Entropy of a five-colour vertex model on the square lattice

Each edge of the infinite square lattice has one of the colours a, b, c, d, e. Counting the distinct colours on its four edges, a vertex has Boltzmann weight 1 with one colour, two colours or four colours; and is otherwise forbidden. Bound κ = lim Z^(1/N), where Z sums these weights on a rectangle of N vertices, with the outgoing edges free. The entropy per vertex is ln κ.

Bounds are rounded outwards (lower ones down, upper ones up). Gaps and percentages come from the printed numbers.

Let λₙ and μₙ be the growth factors of Z per row on an open strip and on a cylinder, with rows of n vertices. Building Z column by column instead uses a matrix S that is symmetric, because the weights are mirror symmetric. Rayleigh's principle for S, with half of a strip as trial vector, gives κ^(n−m) ≥ λₙ/λₘ for even m < n, and tr Sⁿ gives κⁿ ≤ μₙ for even n (Calkin–Wilf).

Each growth factor is the top eigenvalue of a transfer matrix T, in which a row stands for the n edges that lead to the next. Rows equivalent under spatial symmetry or any permutation of the states form one class. Entry (i, j) sums the weights of all rows of class j that can follow one of class i. Rows that are forbidden, or that nothing can follow, are left out.

With no vertices a row is one free edge, so λ₀ = 5.
Strip of 1, on a alone: λ₁ = 53.
Strip of 2, on aa, ab: T = [121 448; 112 448], so λ₂ = (569 + √307633)/2 ≈ 561.82.
Cylinder of 2, joined both ways round, on aa, ab: T = [53 68; 17 95], so μ₂ = 74 + √1597 ≈ 113.96.
Strip of 3, on aaa, aab, aba, abc: T = [281 2032 980 2832; 254 1978 944 2832; 245 1888 953 2832; 236 1888 944 2850] maps (2, 2, 2, 2) to (12250, 12016, 11836, 11836), so 11836/2 ≤ λ₃ ≤ 12250/2. Numerically, λ₃ ≈ 5955.6.
Cylinder of 3, on aaa, aab, abc: T = [85 588 588; 49 597 552; 49 552 579] maps (59, 56, 55) to (70283, 66683, 65648), so 66683/56 ≤ μ₃ ≤ 65648/55. Numerically, μ₃ ≈ 1192.1.
Cylinder of 4, on aaaa, aaab, aabb, aabc, abab, abac, abcd: T = [221 1712 1168 4896 500 2472 2520; 107 1799 808 4998 407 2403 2364; 146 1616 1072 4788 386 2460 2364; 102 1666 798 4935 397 2368 2386; 125 1628 772 4764 407 2376 2400; 103 1602 820 4736 396 2423 2392; 105 1576 788 4772 400 2392 2439] maps (2, 2, 2, 2, 2, 2, 2) to (26978, 25772, 25664, 25304, 24944, 24944, 24944), so 24944/2 ≤ μ₄ ≤ 26978/2. Numerically, μ₄ ≈ 12627.

Each eigenvalue lies between a Rayleigh quotient and the largest ratio (Tv)ᵢ/vᵢ of a positive vector (Collatz–Wielandt), and what follows uses those enclosures unrounded, or the exact values. The table takes the best m, and gives the least gap so far in ln κ over the entropy, Δ ≈ 2.36 per vertex. The times at n = 3 and 5 include finding μₙ.
n | m | κ ≥ | κ ≤ | gap/Δ | time
1 | 0 | 10.6000 | – | – | <0.01 s
2 | 0 | 10.6002 | 10.6754 | 0.30% | <0.01 s
3 | 2 | 10.6004 | – | 0.30% | 0.01 s
4 | 2 | 10.60044 | 10.60058 | 0.00056% | 0.03 s
5 | 4 | 10.60044 | – | 0.00056% | 0.2 s
6 | 4 | 10.60044700 | 10.60044731 | 1.2×10⁻⁶% | 1 s
7 | 6 | 10.60044700 | – | 1.2×10⁻⁶% | 2 s
8 | 6 | 10.60044700658 | 10.60044700743 | 3.4×10⁻⁹% | 40 s

In ln κ, the row n = 4 lies 2.8×10⁻⁵% of Δ below the best lower bound and 0.00053% above the best upper one, whereas the naive λ₄^(1/4) = 15.85 lies 17% above the upper.

Altogether 2.360896170660 ≤ ln κ ≤ 2.360896170742. Averaging each vertex weight independently, like Pauling, gives κ ≈ 25 × 265/625 = 10.600, whose logarithm lies 0.0018% of Δ below the lower bound.